The spinless Salpeter equation for a particle of mass 1 in the sech well

In the continuum in three dimensions (ħ = c = 1), H = √(p² + 1) + V(r), with V = −2.2 sech(0.4r). Bound the lowest level E for ℓ = 0, 1 and 3. Gaps are relative to the binding energy below 1.

Bounds are rounded outwards (lower ones down, upper ones up). Gaps and other percentages come from the printed numbers.

Two local substitutes for the root give lower bounds. One is Herbst's inequality, which in the sector ℓ is |p| ≥ C/r with C = 2Γ(ℓ/2 + 1)²/Γ(ℓ/2 + ½)². It's applied after √(p² + 1) ≥ s|p| + √(1 − s²) for any s in [0, 1]. The other uses that the square root is operator monotone: for any φ(r), 1 + p² ≥ M = 1 + φ′ + (2ℓ + 2)φ/r − φ², so H ≥ V + √M if M ≥ 0. From above, the root lies below each tangent (1 + p² + μ²)/(2μ), which gives a Schrödinger operator, and Ritz's method can take it exactly in momentum space. All bounds are proved in interval arithmetic. Brackets show the gap to the best bound on the other side.

For ℓ = 0, where the binding energy is about 1.50 (uncertified):
- With C = 2/π and s = 0.53, V + 0.53C/r ≥ −1.699, with its minimum at r ≈ 1.0, and the mass adds about 0.848, so E ≥ −0.86 (24%).
- φ = 0.64r e^(−0.2r) gives M = 1 + 1.92e^(−0.2r) − 0.128r e^(−0.2r) − 0.4096r²e^(−0.4r) and E ≥ −0.557 (3.9%), tightest at r ≈ 0.84.
- φ = 0.919r e^(−0.2r) − r/(5 + r) gives M = 1 + 2.757e^(−0.2r) − 0.1838r e^(−0.2r) − 3/(5 + r) − 0.844561r²e^(−0.4r) + 1.838r²e^(−0.2r)/(5 + r) + r/(5 + r)² − r²/(5 + r)² and E ≥ −0.524 (1.7%), tightest at r ≈ 1.2.
- The best φ solves a Klein–Gordon problem: a validated node count shows 1 + p² ≥ max(−0.505 − V, 0)², so E ≥ −0.5050 (0.44%).
- The nonrelativistic tangent μ = 1 adds 1 to the level of p²/2 + V, at most −1.42644, so E ≤ −0.4264 (5.2%).
- The tangent μ = 1.34 adds about 1.04313 to the level of p²/2.68 + V, at most −1.51887, so E ≤ −0.4757 (2.0%).
- The radial function e^(−0.98r) has ⟨V⟩ ≈ −1.81339 and ⟨p²⟩ = 0.9604, so Jensen's inequality would put its kinetic term below 1.40015. Its momentum density, ∝ p²/(p² + 0.9604)⁴, gives about 1.34653, so E ≤ −0.4668 (2.5%).
- Polynomials of 4, 6 and 8 terms times e^(−2r) give E ≤ −0.498400, −0.498447 and −0.498447 (1.2 s).
So −0.5050 ≤ E ≤ −0.498447, a gap of 0.44%. The last Ritz step gained under 0.1% of that.

For ℓ = 1, where the binding energy is about 1.12 (uncertified):
- With C = π/2 and s = 0.7, V + 0.7C/r ≥ −1.129, with its minimum at r ≈ 1.6, and the mass adds about 0.714, so E ≥ −0.42 (27%).
- φ = 0.739r e^(−0.2r) gives M = 1 + 3.695e^(−0.2r) − 0.1478r e^(−0.2r) − 0.546121r²e^(−0.4r) and E ≥ −0.158 (3.7%), tightest at r ≈ 1.2.
- φ = r e^(−0.2r) − 0.98r/(5 + r) gives M = 1 + 5e^(−0.2r) − 0.2r e^(−0.2r) − 4.9/(5 + r) − r²e^(−0.4r) + 1.96r²e^(−0.2r)/(5 + r) + 0.98r/(5 + r)² − 0.9604r²/(5 + r)² and E ≥ −0.132 (1.4%), tightest at r ≈ 1.7.
- The best φ gives E ≥ −0.1220 (0.49%).
- The nonrelativistic tangent μ = 1 adds 1 to the level of p²/2 + V, at most −0.98906, so E ≤ 0.0110 (12%).
- The tangent μ = 1.51 adds about 1.08613 to the level of p²/3.02 + V, at most −1.17551, so E ≤ −0.0893 (2.9%).
- The radial function r e^(−1.2r) has ⟨V⟩ ≈ −1.60622 and ⟨p²⟩ = 1.44, so Jensen's inequality would put its kinetic term below 1.56205. Its momentum density, ∝ p⁴/(p² + 1.44)⁶, gives about 1.51040, so E ≤ −0.0958 (2.3%).
- Polynomials of 4, 6 and 8 terms times r e^(−2r) give E ≤ −0.116457, −0.116521 and −0.116523 (1.6 s).
So −0.1220 ≤ E ≤ −0.116523, a gap of 0.49%. The last Ritz step gained under 0.1% of that.

For ℓ = 3, where the binding energy is about 0.500 (uncertified):
- With C = 9π/8 and s = 0.81, V + 0.81C/r ≥ −0.2815, with its minimum at r ≈ 2.6, and the mass adds about 0.5864, so E ≥ 0.304 (39%).
- φ = 0.812r e^(−0.2r) gives M = 1 + 7.308e^(−0.2r) − 0.1624r e^(−0.2r) − 0.659344r²e^(−0.4r) and E ≥ 0.471 (5.9%), tightest at r ≈ 1.7 and 6.3.
- φ = 0.95r e^(−0.2r) − 0.661r/√(100 + r²) gives M = 1 + 8.55e^(−0.2r) − 0.19r e^(−0.2r) − 5.949/√(100 + r²) − 0.9025r²e^(−0.4r) + 1.2559r²e^(−0.2r)/√(100 + r²) − 0.436921r²/(100 + r²) + 0.661r²/(100 + r²)^(3/2) and E ≥ 0.4939 (1.3%), tightest at r ≈ 2.4 and 4.5.
- The best φ gives E ≥ 0.4971 (0.64%).
- The nonrelativistic tangent μ = 1 adds 1 to the level of p²/2 + V, at most −0.30779, so E ≤ 0.6923 (39%).
- The tangent μ = 1.72 adds about 1.15070 to the level of p²/3.44 + V, at most −0.62182, so E ≤ 0.5289 (6.4%).
- The radial function r³ e^(−1.4r) has ⟨V⟩ ≈ −1.17309 and ⟨p²⟩ = 1.96, so Jensen's inequality would put its kinetic term below 1.72047. Its momentum density, ∝ p⁸/(p² + 1.96)¹⁰, gives about 1.68009, so E ≤ 0.5070 (2.0%).
- Polynomials of 4, 6 and 8 terms times r³ e^(−2r) give E ≤ 0.500530, 0.500280 and 0.500278 (1.2 s).
So 0.4971 ≤ E ≤ 0.500278, a gap of 0.64%. The last Ritz step gained under 0.1% of that.

The step from ℓ = 0 to ℓ = 1 is therefore between 0.376 and 0.389.